Boundary terms in a cluster bound for the ionic Hubbard model on a two-dimensional net with triangles, four-rings, hexagons and four sites per cell at n = 1/2

Spin-½ electrons move on an infinite two-dimensional lattice with sites A, B, C and D in each cell. Each cell's bonds, with the far end's cell offset in brackets, are of five types:
  α: A–B, B–C
  β: A–C
  γ: A–D, C–D
  δ: A–B(1,0), B–C(1,0)
  ζ: C–A(1,1)
Coordination numbers are 5 for A and C, 4 for B, and 2 for D.

  H = −Σ_bonds t T_ij + Σ_sites [U d_i + ε n_i],

with T_ij = Σ_σ (c†_iσ c_jσ + h.c.), n_i = n_i↑ + n_i↓ and d_i = n_i↑ n_i↓. Here t = 1 and U = 16; ε = 1 on A and C; ε = −1 on B and D. There are n = 1/2 electrons per site, or 2 per cell, and e is the ground-state energy per site.

Take the cluster B00 A10 B10 C10 D10 A21, with sites numbered 1 to 6 in that order. Sites are named by position, so B10 is site B of cell (1,0). Which equalities between the means of equivalent operators raise its lower bound on e most, starting from equal weights?

Bounds are rounded outwards (lower ones down, upper ones up). Gaps and percentages come from the printed numbers.

Averaging a ground state over the lattice's symmetries keeps its energy and gives equivalent terms equal means. The equivalent sites are A ~ C. So if a cluster operator h has the same total coefficient, for each type of term, as one cell of H − μ Σ n_i, then 4e − 2μ = ⟨h⟩, which is at least the lowest level λ of h over all sectors of particle number and Sᶻ. Each bound has its own best μ, and a cluster's means refer to a mixture of the lowest states of h with the right density. The cluster has the bonds α 23 34, β 24, γ 25 45, δ 14, ζ 46. Equal weights give
  h = −(T_23 + T_24 + T_25 + T_34 + T_45 + T_46) − 2 T_14 + (32/3)(d_2 + d_4 + d_6) + 8(d_1 + d_3) + 16 d_5 + (2/3)(n_2 + n_4 + n_6) − 0.5(n_1 + n_3) − n_5 − μ[(2/3)(n_2 + n_4 + n_6) + 0.5(n_1 + n_3) + n_5],
and e ≥ −1.4481 at μ ≈ −0.35. The largest sector has 400 states. Some of the means that should agree are (uncertified)
  d_2 0.008, d_4 0.019, d_6 0.0001;
  n_2 0.376, n_4 0.501, n_6 0.078;
  n_1 0.772, n_3 0.591;
  T_23 0.817, T_34 0.732;
  T_25 0.793, T_45 0.566.

Upper bounds come from trial states. Uncorrelated sites, filled at random so as to minimize just the on-site terms, have energy −0.5. A Hartree–Fock state in a doubled cell (local spins up to 0.39, hardly any net spin) gives e ≤ −1.0178. Separate strips holding 11/12 of the bonds, in matrix-product states of bond dimension 120, give e ≤ −1.1050. A gap is the distance from a lower bound to −1.1050, relative to the energy −0.5 + 1.1050 = 0.6050 gained over the uncorrelated sites.

If operators F and G are equivalent in the lattice, a multiple of F − G may be added to h, and the best one forces ⟨F⟩ = ⟨G⟩. We write S_i for the spin at i, X_ij = Σ_σ (c†_iσ c_jσ + h.c.) n_i,−σ, Y_ij = Σ_σ (c†_iσ c_jσ + h.c.)(n_i,−σ − n_j,−σ)² and S_ij = ½ c†_i σ c_j + h.c. (σ being the Pauli matrices). For the five types of operator whose means disagree most, among simple ones on up to three orbitals, imposing just the most violated relation gives
  n_4 − n_6, with mean 0.423: e ≥ −1.3685;
  T_25 − T_45, with mean 0.227: e ≥ −1.4390;
  n_4 T_25 − n_2 T_45, with mean 0.202: e ≥ −1.4263;
  n_1 − n_3, with mean 0.181: e ≥ −1.4383;
  n_3 T_25 − n_3 T_45, with mean 0.151: e ≥ −1.4413.
Each step below makes such trials and keeps the best, reoptimizing all coefficients. An arrow is a translation, and ~ another symmetry.
step | F | G | their sites | ⟨F⟩, ⟨G⟩ before | both after | lower bound | its rise as a share of the starting gap
1 | n_4 | n_6 | C10 ~ A21 | 0.501, 0.078 | 0.407 | −1.3685 | 23%
2 | n_4 T_25 | n_2 T_45 | C10 A10 D10 ~ A10 C10 D10 | 0.271, 0.139 | 0.221 | −1.3572 | 3.3%
3 | T_23 | T_34 | A10 B10 ~ B10 C10 | 0.872, 0.524 | 0.725 | −1.3286 | 8.3%
4 | Y_34 | Y_23 | B10 C10 ~ A10 B10 | 0.186, 0.108 | 0.155 | −1.3216 | 2.0%
5 | S_4·S_35 | S_2·S_35 | C10 B10 D10 ~ A10 B10 D10 | −0.105, −0.166 | −0.120 | −1.3178 | 1.1%
6 | X_46 | X_64 | C10 A21 ~ A21 C10 | 0.069, 0.019 | 0.044 | −1.3092 | 2.5%
7 | n_4 n_5 | n_2 n_5 | C10 D10 ~ A10 D10 | 0.213, 0.138 | 0.185 | −1.3045 | 1.4%
8 | S_5·S_34 | S_5·S_23 | D10 B10 C10 ~ D10 A10 B10 | −0.183, −0.258 | −0.222 | −1.2995 | 1.5%
9 | S_3·S_4 | S_2·S_3 | B10 C10 ~ A10 B10 | −0.063, −0.108 | −0.071 | −1.2963 | 0.9%

Steps 2, 4, 5, 6, 7, 8 and 9 bring in operators that h did not contain. Rounded to three decimals, the final certificate, at μ = −0.394, adds to h
  0.848(n_4 − n_6) + 0.813(n_4 T_25 − n_2 T_45) + 0.589(T_23 − T_34) + 0.703(Y_34 − Y_23) + 0.386(S_4·S_35 − S_2·S_35) + 1.422(X_46 − X_64) + 0.857(n_4 n_5 − n_2 n_5) + 0.531(S_5·S_34 − S_5·S_23) + 0.645(S_3·S_4 − S_2·S_3).
With 0, 1, 2, … electrons the lowest levels are about 0.00, −2.72, −4.397, −4.397, −4.398, −4.33, −1.64, 5.66, 13.81, 24.02, 34.91, 49.20, 67.15. The proved minimum gives e ≥ [−4.3976 − 0.394 × 2]/4 = −1.2964. A separate certificate, not shown, has less rounded coefficients, and its own minimum over all particle numbers gives −1.2963.

Optimizing the weights of H's terms imposes 8 relations and gives −1.2845. Whole families, with P_ij = c†_i↑ c†_i↓ c_j↓ c_j↑ + h.c. and R_kij = c†_k↑ c†_k↓ (c_i↓ c_j↑ + c_j↓ c_i↑) + h.c., add to that:
family | more relations | lower bound | share of that gap closed
+ S_k·S_ij | 5 | −1.2803 | 2.3%
+ n_k S_i·S_j | 5 | −1.2810 | 1.9%
+ X_ij | 7 | −1.2813 | 1.8%
+ S_i·S_j | 2 | −1.2828 | 0.9%
+ R_kij | 5 | −1.2829 | 0.9%
+ n_i d_j | 7 | −1.2832 | 0.7%
+ n_k T_ij | 5 | −1.2835 | 0.6%
+ n_i n_j | 2 | −1.2837 | 0.4%
+ d_k T_ij | 5 | −1.2838 | 0.4%
+ n_k n_i n_j | 1 | −1.2838 | 0.4%
+ Y_ij | 2 | −1.2838 | 0.4%
+ P_ij | 2 | −1.2844 | 0.1%
+ the families on up to two orbitals together | 24 | −1.2783 | 3.5%
+ the families on up to three orbitals together | 55 | −1.2764 | 4.5%
The first eight families' largest mismatches at the optimized weights are S_5·S_34 −0.135 against S_5·S_23 −0.201; n_5 S_2·S_3 −0.018 against n_5 S_3·S_4 −0.032; X_25 0.072 against X_45 0.056; S_4·S_5 −0.049 against S_2·S_5 −0.096; R_235 0.085 against R_435 0.067; n_6 d_4 0.002 against n_4 d_6 0.001; n_2 T_35 0.151 against n_4 T_35 0.104; n_3 n_4 0.144 against n_2 n_3 0.127.
The families d_i d_j and d_k S_i·S_j, with seven relations in all, gain next to nothing alone and have no row. The last row took 1 s from a warm start, and the nine chosen relations reach 88% of its gain over their starting point.

The gap 0.1714 of the best bound splits among the terms of H by the difference of their uncertified means:
term | coefficient per site | mean in the bound | in the best trial state | part of the gap
d_i on A and C | 8 | 0.0061 | 0.0042 | −0.015
n_i on A and C | 0.5 | 0.3733 | 0.3313 | −0.021
d_i on B | 4 | 0.0065 | 0.0039 | −0.010
n_i on B | −0.25 | 0.5547 | 0.6591 | −0.026
d_i on D | 4 | 0.0025 | 0.0026 | 0.0004
n_i on D | −0.25 | 0.6988 | 0.6783 | 0.005
T_ij on α bonds | −0.5 | 0.6980 | 0.7036 | −0.003
T_ij on β bonds | −0.25 | 0.5488 | 0.5379 | 0.003
T_ij on γ bonds | −0.5 | 0.5711 | 0.7010 | −0.065
T_ij on δ bonds | −0.5 | 0.7024 | 0.2060 | 0.248
T_ij on ζ bonds | −0.25 | 0.4464 | 0.2249 | 0.055

Result: −1.2764 ≤ e ≤ −1.1050, a gap of 28%. The lower bound comes from adding the families on up to three orbitals together, by a separate certificate that is not shown. The best mean-field energy found, −1.0178, is too high by 0.0872 to 0.2586.